The third electron miniband of an InGaAs-based superlattice with ten layers in 25 nm

At zero in-plane momentum, an electron's envelope u(z) has H = −(d/dz) p (d/dz) + V, with p = (38.1/m) meV nm² for a relative mass m. These model layers repeat without end:

layer | material | d (nm) | V (meV) | m
1 | In0.52Al0.48As | 1.5 | 520 | 0.075
2 | In0.53Ga0.47As | 2.5 | 0 | 0.043
3 | In0.52Al0.48As | 2.5 | 520 | 0.075
4 | In0.53Ga0.47As | 2.5 | 0 | 0.043
5 | In0.52Al0.48As | 2 | 520 | 0.075
6 | InP | 3 | 240 | 0.08
7 | In0.52Al0.48As | 2.5 | 520 | 0.075
8 | In0.53Ga0.47As | 3 | 0 | 0.043
9 | In0.52Al0.48As | 1.5 | 520 | 0.075
10 | In0.53Ga0.47As | 4 | 0 | 0.043

Enclose miniband 3 for all Bloch vectors, in meV.

All bounds are rounded outwards (lower ones down, upper ones up). Widths, gaps and percentages come from the printed bounds.

A free (Neumann) cut lets u jump, so it can only lower the levels. A hard (Dirichlet) one forces u = 0, and can only raise them. Neither leaves any dependence on the Bloch vector. Cutting all ten interfaces leaves boxes with levels V + p(jπ/d)², from j = 0 if free and j = 1 if hard. Here p ≈ 508.0, 886.05, 508.0, 886.05, 508.0, 476.3, 508.0, 886.05, 508.0, 886.05 and pπ²/d² ≈ 2228, 1399, 802.2, 1399, 1253, 522.3, 802.2, 971.7, 2228, 546.6. Rounded outwards, the free levels start 0, 0, 0, 0 and the hard ones 547, 763, 972, 1323.

Cutting through the middles of layers 1, 3, 5, 7 and 9 leaves five wells.

between layers | lowest free levels ≥ | lowest hard levels ≤
1 and 3 | 188.5, 789.7 | 361.3
3 and 5 | 200.5 | 333.3, 1451.7
5 and 7 | 338.8 | 448.0
7 and 9 | 161.9, 690.3 | 295.2, 1271.7
9 and 1 | 110.7, 535.1 | 232.8, 984.8

Sorted, these put miniband 3 in [188.5, 333.3] and miniband 4 above 200.5, which doesn't separate them.

Each level is certified by a count. A layer's solution with end values u and w gives ⟨H − E⟩ = a(u² + w²) − 2buw, where q = √(|E − V|/p), a = pq cot qd and b = pq/sin qd (hyperbolic if E < V). Adding these forms gives an exact Schur complement, a cyclic matrix in which neighbouring interfaces couple by −b (the last by +b if u is antiperiodic). So the levels below E number Σ ⌊qd/π⌋, over layers with E > V, plus that matrix's negative pivots (Wittrick–Williams).

By Floquet theory the bottom of miniband 3 is the third periodic level. At E = 239.8, with p and q unrounded in the later columns:

layer | E − V | q | qd | a | b
1 | −280.2 | 0.7427 | 1.114 | 468.39 | 277.58
2 | 239.8 | 0.5202 | 1.301 | 127.68 | 478.31
3 | −280.2 | 0.7427 | 1.857 | 396.15 | 120.80
4 | 239.8 | 0.5202 | 1.301 | 127.68 | 478.31
5 | −280.2 | 0.7427 | 1.485 | 418.06 | 180.08
6 | −0.2 | 0.0205 | 0.061 | 158.95 | 158.65
7 | −280.2 | 0.7427 | 1.857 | 396.15 | 120.80
8 | 239.8 | 0.5202 | 1.561 | 4.66 | 460.97
9 | −280.2 | 0.7427 | 1.114 | 468.39 | 277.58
10 | 239.8 | 0.5202 | 2.081 | −257.91 | 528.20

From the interface before layer 1, the diagonal is 210.48, 596.07, 523.83, 523.83, 545.74, 577.01, 555.10, 400.81, 473.05, 210.48 and the corner entry −528.20. These rounded entries have pivots 210, 230, −471, 555, 133, 334, 480, 370, −101, 9.4, of the same signs as the exact ones, so the count is 0 + 2 = 2 and the bottom is above 239.8.

The top of miniband 3 is the third antiperiodic level. At E = 243.5:

layer | E − V | q | qd | a | b
1 | −276.5 | 0.7378 | 1.107 | 466.802 | 278.285
2 | 243.5 | 0.5242 | 1.311 | 123.676 | 480.675
3 | −276.5 | 0.7378 | 1.844 | 394.004 | 121.560
4 | 243.5 | 0.5242 | 1.311 | 123.676 | 480.675
5 | −276.5 | 0.7378 | 1.476 | 416.136 | 180.851
6 | 3.5 | 0.0857 | 0.257 | 155.234 | 160.514
7 | −276.5 | 0.7378 | 1.844 | 394.004 | 121.560
8 | 243.5 | 0.5242 | 1.573 | −0.879 | 464.492
9 | −276.5 | 0.7378 | 1.107 | 466.802 | 278.285
10 | 243.5 | 0.5242 | 2.097 | −269.738 | 537.132

From the interface before layer 1, the diagonal is 197.064, 590.478, 517.680, 517.680, 539.812, 571.370, 549.238, 393.125, 465.923, 197.064 and the corner entry 537.132. These rounded entries have pivots 197, 197, −652, 540, 112, 280, 457, 361, −132, −3.4, of the same signs as the exact ones, so the count is 0 + 3 = 3 and the top is below 243.5.

Bisecting on the same count gives the levels for each choice of cut:

cut at | bottom ≥ | top ≤ | excess over the last row's width | time
every interface | 0 | 972 | 2.7×10⁴% | –
every barrier | 188.5 | 333.3 | 3878% | 0.8 s
middle of layer 1 only | 225.3 | 248.4 | 535% | 0.2 s on average
middle of layer 2 only | 219.7 | 247.6 | 666% | –
middle of layer 3 only | 225.5 | 272.3 | 1186% | –
middle of layer 4 only | 239.8 | 279.3 | 985% | –
middle of layer 5 only | 228.4 | 262.9 | 848% | –
middle of layer 6 only | 239.14 | 244.17 | 38% | –
middle of layer 7 only | 238.2 | 252.2 | 285% | –
middle of layer 8 only | 221.6 | 287.8 | 1719% | –
middle of layer 9 only | 232.0 | 260.7 | 688% | –
middle of layer 10 only | 238.4 | 273.8 | 873% | –
no cut | 239.85 | 243.49 | – | 0.2 s

The free cut in layer 1 loses about 15 at the bottom. Adding γu² just after it and subtracting γu² just before it changes nothing in the uncut crystal, but makes the bound 238.34 at γ = −1100, 239.85 at γ = −2300 and 239.51 at γ = −4600 meV nm. These γ are chosen from the uncut crystal's edge state, as about half, once and twice its p(du/dz)/u ≈ −2282 there.

With no cut, the bottom is also at most 239.86 and the top at least 243.48, so the width lies in [3.62, 3.64]. Miniband 2 ends in [219.64, 219.65], so the gap below lies in [20.20, 20.22]. Miniband 4 starts in [291.35, 291.36], so the gap above lies in [47.86, 47.88].